Three-index conditions on a few orbitals: ClAlO with Al–Cl at 2.5 Å, (8e, 8o)

The model geometry is linear, with these bond lengths in Å: Al–O 1.60; Al–Cl 2.07. From there Al–Cl is set to 2.5 Å, the pieces moving rigidly. H is the Coulomb Hamiltonian of 8 electrons in the 8 natural orbitals of a ¹A₁ CASSCF/cc-pVDZ solution, with 15 inner orbitals (9 a₁, 3 b₁, 3 b₂) kept full. This finite model is defined by its integrals in double precision, and its lower bounds say nothing about the continuum.

Orbitals (C2v labels; main atomic weights; outer means beyond the valence shells):
1 (a₁): O 2sσ
2 (b₁), 3 (b₂): π(Al–O); O 2p 85%, Al 3p 14%
4 (a₁): σ(Al–O); O 2p 78%, Al 3s 17%
5 (a₁): σ*(Al–O); Al 3s 45%, O 2p 18%, non-valence 27%
6 (b₁), 7 (b₂): partly outer π
8 (a₁): partly outer O sσ

The determinant Φ with occupations |22220000⟩ lies at −776.2714 hartree. E is H's lowest singlet eigenvalue, in millihartree (mEh) from there, and −E will be called the correlation energy. On which orbitals must T1 and T2′ be imposed to mend the DQG lower bound?

Energy bounds are rounded outwards (lower ones down, upper ones up). The gaps and percentages that follow come from the printed numbers.

⟨H⟩ is linear in the one- and two-electron density matrices (the moments), so its minimum under conditions that every state obeys is a lower bound, here certified in interval arithmetic. The minimizing moments are called the optimum. With annihilators a, occupations n = a†a and their total N, ⟨B†B⟩ ≥ 0 for any linear combination B of monomials aa (D), a†a† (Q) or a†a (G). For aaa (T1) or a†aa (T2), the three-electron terms cancel in ⟨B†B + BB†⟩ ≥ 0. T2′ is ⟨B†B + CC†⟩ ≥ 0, where C is of type a†aa and B adds single annihilators to it. The moments are spin-invariant, and obey the sum rules ⟨X(N − 8)⟩ = ⟨XS_z⟩ = 0 for X = 1 or a†a.

Full CI (492 ¹A₁ functions) gives a state Ψ with the leading weights |22220000⟩ 0.932, |21211100⟩ 0.011, |22111010⟩ 0.011, |21120110⟩ 0.0096, |22202000⟩ 0.0078, |20220200⟩ 0.0068 and occupations 1.987, 1.958, 1.958, 1.955, 0.046, 0.042, 0.042, 0.012. Ψ proves E ≤ −164.374 and is numerically exact, so a lower bound's gap to that is its own slack. DQG gives E ≥ −175.25 in 0.1 s, a gap of 10.876 mEh, or 6.6% of the correlation energy.

Restricted to k orbitals, T1 and T2′ are matrices with one row for each operator, or k(2k² − k + 1) spin-adapted rows. The DQG optimum, with (uncertified) occupations 1.983, 1.953, 1.953, 1.950, 0.052, 0.046, 0.046, 0.016, violates them by over 10⁻⁵ on 4 of the 28 pairs, 32 of the 56 triples and 68 of the 70 quadruples of orbitals. An eigenvalue is the least value of a condition's mean square over B with coefficients of norm 1. Each line below adds the conditions on one of the most violated sets to DQG, or on all sets of a size at once, as separate matrices.
orbitals | rows | lowest eigenvalue | E ≥ | DQG gap closed
{1,8} | 14 | −0.00046 | −175.22 | 0.3%
{1,6} | 14 | −0.00010 | −175.25 | 0%
{1,4,5} | 48 | −0.0018 | −175.21 | 0.4%
{1,5,8} | 48 | −0.0015 | −175.17 | 0.7%
{1,6,8} | 48 | −0.0014 | −175.20 | 0.5%
{1,4,5,8} | 116 | −0.0043 | −173.43 | 17%
{1,2,6,8} | 116 | −0.0042 | −173.75 | 14%
{1,3,7,8} | 116 | −0.0042 | −173.75 | 14%
{2,4,5,6} | 116 | −0.0021 | −175.08 | 1.6%
all pairs | 392 | – | −175.22 | 0.3%
all triples | 2688 | – | −174.97 | 2.6%
all quadruples | 8120 | – | −171.55 | 34%

Now grow the best of those quadruples, 1 [O 2sσ], 4 [σ(Al–O)], 5 [σ*(Al–O)] and 8 [partly outer O sσ], by adding each time the orbital that exposes the lowest eigenvalue. The DQG optimum violates T1 on the set. Take B₁ = a₄↑a₁↓a₁↑ and B₂ = a₅↓a₅↑a₄↑ (braces are anticommutators).
rounded mean of | Ψ | DQG
{B₁†, B₁} = n₁↑n₁↓n₄↑ + (1−n₁↑)(1−n₁↓)(1−n₄↑) = 1 − n₁↑ − n₁↓ − n₄↑ + n₁↑n₁↓ + n₁↑n₄↑ + n₁↓n₄↑ | 0.9681 | 0.9698
{B₂†, B₂} = n₄↑n₅↑n₅↓ + (1−n₄↑)(1−n₅↑)(1−n₅↓) | 0.0017 | 0.0003
{B₁†, B₂} = [n₄↑ + (1−n₄↑)]a†₁↑a†₁↓a₅↓a₅↑ = a†₁↑a†₁↓a₅↓a₅↑ | −0.0180 | −0.0405
In the last column the cross term's size exceeds the Cauchy–Schwarz limit √(0.9698×0.0003) = 0.0171. For B = B₁ + 16B₂, ⟨B†B + BB†⟩ = 0.9698 + 256×0.0003 − 32×0.0405 = −0.2494, against 0.8273 in Ψ.
The DQG optimum violates T2′ on the set. Take B₁ = a†₈↓a₅↓a₁↑ and B₂ = a†₁↓a₄↓a₁↑.
rounded mean of | Ψ | DQG
{B₁†, B₁} = n₁↑n₅↓(1−n₈↓) + (1−n₁↑)(1−n₅↓)n₈↓ = n₈↓ + n₁↑n₅↓ − n₁↑n₈↓ − n₅↓n₈↓ | 0.0224 | 0.0219
{B₂†, B₂} = n₁↑(1−n₁↓)n₄↓ + (1−n₁↑)n₁↓(1−n₄↓) | 0.0059 | 0.0033
{B₁†, B₂} = [n₁↑ + (1−n₁↑)]a†₁↓a†₅↓a₈↓a₄↓ = a†₁↓a†₅↓a₈↓a₄↓ | −0.0088 | −0.0096
In the last column the cross term's size exceeds the Cauchy–Schwarz limit √(0.0219×0.0033) = 0.0085. For B = B₁ + 2B₂, ⟨B†B + BB†⟩ = 0.0219 + 4×0.0033 − 4×0.0096 = −0.0033, against 0.0108 in Ψ. With 116 rows on {1,4,5,8} (0.1 s), E ≥ −173.43: 17% of the DQG gap is closed.

Adding orbital 2, 3, 6 or 7 would expose an eigenvalue of −0.00082, −0.00082, −0.00080 or −0.00080, so 2 [π(Al–O)] is next. With 230 rows on {1,2,4,5,8} (0.2 s), E ≥ −173.18: 19% of the DQG gap is closed.

Adding orbital 3, 6 or 7 would expose an eigenvalue of −0.0022, −0.0030 or −0.0016, so 6 [partly outer π] is next. The previous optimum violates T1 on the enlarged set. Take B₁ = a₈↓a₈↑a₆↑ and B₂ = a₆↑a₂↓a₂↑.
rounded mean of | Ψ | optimum
{B₁†, B₁} = n₆↑n₈↑n₈↓ + (1−n₆↑)(1−n₈↑)(1−n₈↓) = 1 − n₆↑ − n₈↑ − n₈↓ + n₆↑n₈↑ + n₆↑n₈↓ + n₈↑n₈↓ | 0.9700 | 0.9701
{B₂†, B₂} = n₂↑n₂↓n₆↑ + (1−n₂↑)(1−n₂↓)(1−n₆↑) | 0.0012 | 0.0002
{B₁†, B₂} = [n₆↑ + (1−n₆↑)]a†₈↑a†₈↓a₂↓a₂↑ = a†₈↑a†₈↓a₂↓a₂↑ | −0.0142 | −0.0256
In the last column the cross term's size exceeds the Cauchy–Schwarz limit √(0.9701×0.0002) = 0.0139. For B = B₁ + 25B₂, ⟨B†B + BB†⟩ = 0.9701 + 625×0.0002 − 50×0.0256 = −0.1849, against 1.0100 in Ψ.
The previous optimum violates T2′ on the enlarged set. Take B₁ = a†₄↓a₈↑a₆↑, B₂ = a†₂↓a₈↑a₅↑, B₃ = a†₅↓a₆↑a₁↑ and B₄ = a†₅↓a₈↑a₂↑, with {B₂†, B₃} = 0.
rounded mean of | Ψ | optimum
{B₁†, B₁} = (1−n₄↓)n₆↑n₈↑ + n₄↓(1−n₆↑)(1−n₈↑) = n₄↓ − n₄↓n₆↑ − n₄↓n₈↑ + n₆↑n₈↑ | 0.95694 | 0.95539
{B₂†, B₂} = (1−n₂↓)n₅↑n₈↑ + n₂↓(1−n₅↑)(1−n₈↑) | 0.95670 | 0.95426
{B₃†, B₃} = n₁↑(1−n₅↓)n₆↑ + (1−n₁↑)n₅↓(1−n₆↑) | 0.01631 | 0.01651
{B₄†, B₄} = n₂↑(1−n₅↓)n₈↑ + (1−n₂↑)n₅↓(1−n₈↑) | 0.00861 | 0.00891
{B₁†, B₂} = −[n₈↑ + (1−n₈↑)]a†₂↓a†₆↑a₅↑a₄↓ = −a†₂↓a†₆↑a₅↑a₄↓ | −0.00189 | −0.00282
{B₁†, B₃} = −[n₆↑ + (1−n₆↑)]a†₅↓a†₈↑a₄↓a₁↑ = −a†₅↓a†₈↑a₄↓a₁↑ | −0.03190 | −0.03000
{B₁†, B₄} = [n₈↑ + (1−n₈↑)]a†₅↓a†₆↑a₄↓a₂↑ = a†₅↓a†₆↑a₄↓a₂↑ | −0.06236 | −0.07263
{B₂†, B₄} = −[n₈↑ + (1−n₈↑)]a†₅↑a†₅↓a₂↓a₂↑ = −a†₅↑a†₅↓a₂↓a₂↑ | 0.01699 | 0.01772
{B₃†, B₄} = [(1−n₅↓) + n₅↓]a†₁↑a†₆↑a₈↑a₂↑ = a†₁↑a†₆↑a₈↑a₂↑ | 0.00860 | 0.00956
For B = 2B₁ − B₂ − 16B₃ + 34B₄, the last column gives ⟨B†B + BB†⟩ = 4×0.95539 + 0.95426 + 256×0.01651 + 1156×0.00891 + 4×0.00282 + 64×0.03000 − 136×0.07263 − 68×0.01772 − 1088×0.00956 = −0.25030, against 1.96906 in Ψ. With 402 rows on {1,2,4,5,6,8} (0.5 s), E ≥ −171.28: 37% of the DQG gap is closed.

Adding orbital 3 or 7 would expose an eigenvalue of −0.0017 or −0.0017, so 7 [partly outer π] is next. The previous optimum violates T1 on the enlarged set. Take B₁ = a₈↑a₇↑a₄↑, B₂ = a₇↑a₆↑a₂↑, B₃ = a₈↑a₇↑a₁↑ and B₄ = a₇↑a₅↑a₄↑.
rounded mean of | Ψ | optimum
{B₁†, B₁} = n₄↑n₇↑n₈↑ + (1−n₄↑)(1−n₇↑)(1−n₈↑) = 1 − n₄↑ − n₇↑ − n₈↑ + n₄↑n₇↑ + n₄↑n₈↑ + n₇↑n₈↑ | 0.019029 | 0.020777
{B₂†, B₂} = n₂↑n₆↑n₇↑ + (1−n₂↑)(1−n₆↑)(1−n₇↑) | 0.001469 | 0.002081
{B₃†, B₃} = n₁↑n₇↑n₈↑ + (1−n₁↑)(1−n₇↑)(1−n₈↑) | 0.001245 | 0.001661
{B₄†, B₄} = n₄↑n₅↑n₇↑ + (1−n₄↑)(1−n₅↑)(1−n₇↑) | 0.001292 | 0.000843
{B₁†, B₂} = −[n₇↑ + (1−n₇↑)]a†₄↑a†₈↑a₆↑a₂↑ = −a†₄↑a†₈↑a₆↑a₂↑ | 0.000164 | 0.000285
{B₁†, B₃} = [n₇↑n₈↑ − (1−n₇↑)(1−n₈↑)]a†₄↑a₁↑ = −(1 − n₇↑ − n₈↑)a†₄↑a₁↑ | −0.000653 | −0.001004
{B₁†, B₄} = −[n₄↑n₇↑ − (1−n₄↑)(1−n₇↑)]a†₈↑a₅↑ = (1 − n₄↑ − n₇↑)a†₈↑a₅↑ | 0.000440 | 0.000908
{B₂†, B₃} = −[n₇↑ + (1−n₇↑)]a†₂↑a†₆↑a₈↑a₁↑ = −a†₂↑a†₆↑a₈↑a₁↑ | −0.000547 | −0.000756
{B₂†, B₄} = [n₇↑ + (1−n₇↑)]a†₂↑a†₆↑a₅↑a₄↑ = a†₂↑a†₆↑a₅↑a₄↑ | 0.000759 | 0.000677
{B₃†, B₄} = −[n₇↑ + (1−n₇↑)]a†₁↑a†₈↑a₅↑a₄↑ = −a†₁↑a†₈↑a₅↑a₄↑ | 0.000510 | 0.000634
For B = B₁ + 7B₂ + 8B₃ − 12B₄, the last column gives ⟨B†B + BB†⟩ = 0.020777 + 49×0.002081 + 64×0.001661 + 144×0.000843 + 14×0.000285 − 16×0.001004 − 24×0.000908 − 112×0.000756 − 168×0.000677 − 192×0.000634 = −0.003560, against 0.051330 in Ψ. With 644 rows on {1,2,4,5,6,7,8} (0.6 s), E ≥ −170.33: 45% of the DQG gap is closed.

Orbital 3 [π(Al–O)] comes last. The previous optimum violates T1 on the enlarged set. Take B₁ = a₇↑a₄↓a₄↑ and B₂ = a₇↑a₃↓a₃↑.
rounded mean of | Ψ | optimum
{B₁†, B₁} = n₄↑n₄↓n₇↑ + (1−n₄↑)(1−n₄↓)(1−n₇↑) = 1 − n₄↑ − n₄↓ − n₇↑ + n₄↑n₄↓ + n₄↑n₇↑ + n₄↓n₇↑ | 0.0227 | 0.0220
{B₂†, B₂} = n₃↑n₃↓n₇↑ + (1−n₃↑)(1−n₃↓)(1−n₇↑) | 0.0012 | 0.0004
{B₁†, B₂} = [n₇↑ + (1−n₇↑)]a†₄↑a†₄↓a₃↓a₃↑ = a†₄↑a†₄↓a₃↓a₃↑ | 0.0031 | 0.0044
In the last column the cross term's size exceeds the Cauchy–Schwarz limit √(0.0220×0.0004) = 0.0030. For B = B₁ − 4B₂, ⟨B†B + BB†⟩ = 0.0220 + 16×0.0004 − 8×0.0044 = −0.0068, against 0.0171 in Ψ.
The previous optimum violates T2′ on the enlarged set. Take B₁ = a†₇↓a₆↓a₁↑, B₂ = a†₇↑a₆↑a₁↑, B₃ = a†₃↑a₂↑a₁↑ and B₄ = a†₃↓a₂↓a₁↑.
rounded mean of | Ψ | optimum
{B₁†, B₁} = n₁↑n₆↓(1−n₇↓) + (1−n₁↑)(1−n₆↓)n₇↓ = n₇↓ + n₁↑n₆↓ − n₁↑n₇↓ − n₆↓n₇↓ | 0.01870 | 0.01978
{B₂†, B₂} = n₁↑n₆↑(1−n₇↑) + (1−n₁↑)(1−n₆↑)n₇↑ | 0.01870 | 0.01970
{B₃†, B₃} = n₁↑n₂↑(1−n₃↑) + (1−n₁↑)(1−n₂↑)n₃↑ | 0.01875 | 0.01875
{B₄†, B₄} = n₁↑n₂↓(1−n₃↓) + (1−n₁↑)(1−n₂↓)n₃↓ | 0.01875 | 0.01875
{B₁†, B₂} = −[n₁↑ + (1−n₁↑)]a†₆↓a†₇↑a₇↓a₆↑ = −a†₆↓a†₇↑a₇↓a₆↑ | 0.00217 | 0.00171
{B₁†, B₃} = [n₁↑ + (1−n₁↑)]a†₃↑a†₆↓a₇↓a₂↑ = a†₃↑a†₆↓a₇↓a₂↑ | −0.00409 | −0.00395
{B₁†, B₄} = [n₁↑ + (1−n₁↑)]a†₃↓a†₆↓a₇↓a₂↓ = a†₃↓a†₆↓a₇↓a₂↓ | −0.01612 | −0.01750
{B₂†, B₃} = [n₁↑ + (1−n₁↑)]a†₃↑a†₆↑a₇↑a₂↑ = a†₃↑a†₆↑a₇↑a₂↑ | −0.01612 | −0.01750
{B₂†, B₄} = [n₁↑ + (1−n₁↑)]a†₃↓a†₆↑a₇↑a₂↓ = a†₃↓a†₆↑a₇↑a₂↓ | −0.00409 | −0.00395
{B₃†, B₄} = −[n₁↑ + (1−n₁↑)]a†₂↑a†₃↓a₃↑a₂↓ = −a†₂↑a†₃↓a₃↑a₂↓ | 0.00217 | 0.00210
For B = B₁ + B₂ + B₃ + B₄, the last column gives ⟨B†B + BB†⟩ = 0.01978 + 0.01970 + 0.01875 + 0.01875 + 2×0.00171 − 2×0.00395 − 2×0.01750 − 2×0.01750 − 2×0.00395 + 2×0.00210 = −0.00120, against 0.00274 in Ψ. With 968 rows on {1,2,3,4,5,6,7,8} (1.3 s), E ≥ −165.220: 92% of the DQG gap is closed, and 0.846 mEh (0.51% of the correlation energy) is left.

Leaving one orbital out loses part of the full gain, from DQG to T1 and T2′ on all orbitals:
orbital | occupation in Ψ | E ≥ | share of the full gain lost
1 [O 2sσ] | 1.987 | −173.39 | 81%
2 [π(Al–O)] | 1.958 | −170.33 | 51%
3 [π(Al–O)] | 1.958 | −170.33 | 51%
4 [σ(Al–O)] | 1.955 | −170.79 | 56%
5 [σ*(Al–O)] | 0.046 | −170.71 | 55%
6 [partly outer π] | 0.042 | −170.23 | 50%
7 [partly outer π] | 0.042 | −170.23 | 50%
8 [partly outer O sσ] | 0.012 | −173.16 | 79%